The critical coupling of a confined well on the line

(a) A particle on the line is kept in |x| < 1, with ∂ψ/∂n = −4ψ at |x| = 1. It has H = p² − λv, with ħ = 1 and v = 1. Enclose the coupling λ₁ above which it has a negative level.
(b) Enclose the coupling λ₁ above which it has a negative level among odd states. The rest is as in (a).

Bounds are rounded outwards (lower ones down, upper ones up), and β is rounded up. Gaps and percentages come from the rounded numbers as printed.

(a) The lowest state f is even, so work on 0 < x < 1. The wall sets f′(1) = −4f(1). Let G invert f ↦ −f″; here Gxⁿ = ((n + 6)/4 − xⁿ⁺²)/((n + 1)(n + 2)). Then 1/λ₁ is the top eigenvalue of the positive Birman–Schwinger operator K = Gv. The trace of K is (Gv)(0) = 3/4, so λ₁ ≥ 4/3 > 1.333333.

For f > 0 and g = Kf, −g″ = vf, so Barta's inequality and the Rayleigh quotient of g give inf f/g ≤ λ₁ ≤ ∫vfg/∫vg². Integrals use ∫xⁿ = 1/(n + 1) with the weight.

With f = 3 − 2x², vf = 3 − 2x² and g = (1/12)h, where h = 23 − 18x² + 2x⁴.
  (23 − 18x² + 2x⁴)(f/g − 36/23) = 96x²/23 − 72x⁴/23 = x²(96/23 − 72x²/23) ≥ 0
  ∫vfh = 69 − 100/3 + 42/5 − 4/7 = 4567/105
  ∫vh² = 529 − 276 + 416/5 − 72/7 + 4/9 = 102803/315
So λ₁ ≥ 36/23 > 1.565217 and λ₁ ≤ 12·(4567/105)/(102803/315) < 1.599292.

By the trace, K's other eigenvalues are at most 3/4 − 102803/164412 ≤ 0.13 = β. This f has ∫vf² = 9 − 4 + 4/5 = 29/5, and Temple's inequality for K gives λ₁ ≥ (∫vfg − β∫vf²)/(∫vg² − β∫vfg) = (4567/1260 − 0.13·(29/5))/(102803/45360 − 0.13·(4567/1260)) > 1.599059.

So 1.599059 ≤ λ₁ ≤ 1.599292, a gap of 0.015% of λ₁ itself. Numerically (uncertified) λ₁ ≈ 1.5991918. On the same scale the lower bounds 1.333333, 1.565217 and 1.599059 miss it by 17%, 2.1% and 0.0083%, and the upper by 0.0063%.

(b) Writing ψ = xf(|x|) makes f a radial function in 3 dimensions, with ∇²f = f″ + 2f′/x and weight x². Below, x stands for |x|. The wall sets f′(1) = −5f(1). Let G invert f ↦ −∇²f; here Gxⁿ = ((n + 7)/5 − xⁿ⁺²)/((n + 2)(n + 3)). The trace of K is (Gv)(0) = 7/30, so λ₁ ≥ 30/7 > 4.2857.

For f > 0 and g = Kf, −∇²g = vf, so Barta's inequality and the Rayleigh quotient of g give inf f/g ≤ λ₁ ≤ ∫vfg/∫vg². Integrals use ∫xⁿ = 1/(n + 3) with the weight.

With f = 7 − 5x², vf = 7 − 5x² and g = (1/60)h, where h = 71 − 70x² + 15x⁴.
  (71 − 70x² + 15x⁴)(f/g − 420/71) = 8100x²/71 − 6300x⁴/71 = x²(8100/71 − 6300x²/71) ≥ 0
  ∫vfh = 497/3 − 169 + 65 − 25/3 = 160/3
  ∫vh² = 5041/3 − 1988 + 7030/7 − 700/3 + 225/11 = 37248/77
So λ₁ ≥ 420/71 > 5.9154 and λ₁ ≤ 60·(160/3)/(37248/77) = 1925/291 < 6.6152.

By the trace, K's other eigenvalues are at most 7/30 − 291/1925 ≤ 0.083 = β. This f has ∫vf² = 49/3 − 14 + 25/7 = 124/21, and Temple's inequality for K gives λ₁ ≥ (∫vfg − β∫vf²)/(∫vg² − β∫vfg) = (8/9 − 0.083·(124/21))/(776/5775 − 0.083·(8/9)) = 69091/10498 > 6.5813.

So 6.5813 ≤ λ₁ ≤ 6.6152, a gap of 0.51% of λ₁ itself. Numerically (uncertified) λ₁ ≈ 6.60712. On the same scale the lower bounds 4.2857, 5.9154 and 6.5813 miss it by 35%, 10% and 0.39%, and the upper by 0.12%.